How much frustration a ferromagnet on a six-coordinated trigonal net survives, J = (J₁, −1, −1)

Spins 1/2 sit on an infinite six-coordinated trigonal net. Its 3D cell has three sites (A1 to A3), and A2(0,0,−1) is A2 shifted by (0,0,−1) cells. Each cell's nine bonds form three symmetry classes:
class 1, J₁ > 0: A1–A2(0,0,−1), A1–A3(0,0,1), A2–A3 (making chains)
class 2, J₂ = −1: A1–A2, A1–A3, A2–A3(0,0,1) (making chains)
class 3, J₃ = −1: A1–A2(0,−1,0), A1–A3(−1,−1,0), A2–A3(−1,0,1) (making chains)
H = Σ J Sᵢ·Sⱼ counts each bond once, with ħ = 1. Bound J₁*, the largest J₁ at which the fully polarized state is a ground state.

Bounds are rounded outwards (lower ones down, upper ones up), and a tiny safety margin can shift even round values. Gaps and percentages come from the printed bounds.

Let p₁, p₂, p₃ average the singlet projector Π = 1/4 − S·S by class. A cell's energy exceeds the polarized state's by −3J₁p₁ + 3p₂ + 3p₃. Three spins obey aΠ₁₂ + bΠ₂₃ ≥ Π₁₃/(1/a + 1/b) for a, b > 0, like conductances in series. The path A1–A3–A2(0,0,−1) spans a class-1 bond. Sharing each ferromagnetic coupling among that path's symmetry copies gives 1/2 to each of its two class-2 bonds. So J₁* ≥ 1/(2 × 2) = 1/4.

To test magnons of long wavelength, tilt the spins by small angles proportional to u = 0, 1, −1 on A1, A2, A3, growing by 0, 0 and 3 per cell along the axes. A bond's Π is then proportional to (Δu)², and by class Σ(Δu)² is 3 × 2² = 12, 3 × 1² = 3 and 3 × 1² = 3. So J₁* ≤ (3 + 3)/12 = 1/2 = 0.5.

Each of these optimized states lies below the polarized one for J₁ over its entry, by interval arithmetic.
state | J₁* ≤
nine unentangled spins, repeated by (1,1,−1) (1,0,1) (0,1,1), with p₁ = 0.48 | 0.547
two 9-site clusters, repeated by (1,2,0) (1,0,1) (1,0,−2), with p₁ = 0.55 | 0.490
two 9-site clusters joined by three 4-site gates, repeated by (1,2,0) (1,0,1) (1,0,−2), with p₁ = 0.57 | 0.480
A search for compact bound states of two, three or four magnons found none that beats one magnon.

Spread the coefficients of −3J₁p₁ + 3p₂ + 3p₃ over a cluster to make an operator W, perhaps with added terms whose weights cancel over equivalent places. If W ≥ 0, then summing its symmetry copies shows that no state lies below the polarized one, so J₁* ≥ J₁. Here are six of 50 clusters tried with tuned weights, each the best trade-off of bound and simplicity in its size range, except V, picked as a weaker contrast:
I, a pentagon with two of its 17 neighbours: A1, A2, A1(0,1,0), A3(−1,0,0), A2(0,0,−1), A3, A3(0,0,1)
II, a triangle with four of its ten neighbours and two further sites: A1, A2, A3, A2(0,0,−1), A3(0,0,1), A1(0,1,0), A1(1,1,0), A2(1,0,0), A3(−1,0,0)
III, a triangle with six of its ten neighbours and two further sites: A1, A2, A3, A2(0,0,−1), A3(0,0,1), A1(0,0,1), A1(0,0,−1), A1(0,1,0), A1(1,1,0), A2(1,0,0), A3(−1,0,0)
IV, a triangle with eight of its ten neighbours and two further sites: A1, A2, A3, A2(0,0,−1), A3(0,0,1), A1(0,0,1), A1(0,0,−1), A1(0,1,0), A1(1,1,0), A2(1,0,−1), A3(−1,0,1), A2(1,0,0), A3(−1,0,0)
V, a class-1 bond with its nine neighbours and two further sites: A1, A2(0,0,−1), A3, A2, A1(0,0,−1), A3(0,0,1), A3(0,0,−1), A3(−1,0,0), A3(−1,−1,0), A2(0,−1,0), A1(0,1,−1), A1(−1,0,0), A2(−1,−1,−1)
VI, a class-2 bond with its eight neighbours and four further sites: A1, A2, A3, A3(0,0,1), A1(0,0,1), A2(0,0,−1), A1(0,1,0), A2(0,−1,0), A3(−1,−1,0), A3(−1,0,1), A3(−1,0,0), A3(−1,−1,1), A1(−1,0,0), A2(−1,−1,0)
The table has the best J₁ at which a search by Newton's method certified each, to 0.001, with the number of free weights in brackets.
cluster | sites | equal weights | tuned weights | added pair terms | added four-site terms | gap relative to 0.480 | seconds
I | 7 | 0.313 | 0.341 (7) | 0.352 (11) | 0.353 (35) | 26% | 0.2
II | 9 | 0.337 | 0.357 (4) | 0.358 (7) | 0.361 (25) | 25% | 0.9
III | 11 | 0.333 | 0.371 (6) | 0.381 (13) | not run | 21% | 2
IV | 13 | 0.320 | 0.374 (7) | 0.407 (20) | not run | 15% | 10
V | 13 | 0.167 | 0.249 (6) | 0.399 (19) | not run | 17% | 13
VI | 14 | 0.207 | 0.377 (9) | 0.403 (27) | not run | 16% | 22

At J₁ = 0.37, number the sites of III from 1 to 11 and share out these weights evenly:
Π, class 1, total −1.11: −0.49 over 1–4, 1–5; −0.41 over 2–3; −0.21 over 2–6, 3–7
Π, class 2, total 3: 1.61 over 1–2, 1–3; 1.07 over 2–5, 3–4; 0.32 over 4–7, 5–6
Π, class 3, total 3: 1.21 over 2–8, 3–9; 0.97 over 4–11, 5–10; 0.82 over 8–11, 9–10
Interval Cholesky factorization proves W ≥ 0.0017 outside the polarized multiplet, where it vanishes, so J₁* ≥ 0.37. The table's 0.371 comes from a separate certificate at that J₁, with the weights tuned to seven decimals.

The best lower bound is the table's entry for IV with added pair terms, whose certificate isn't printed. So 0.407 ≤ J₁* ≤ 0.480. Cluster IV closes 68% of the distance from 0.25 to 0.480. The softest single magnon found would put the threshold at 0.500, which the state of two 9-site clusters joined by three 4-site gates proves too high by at least 0.020.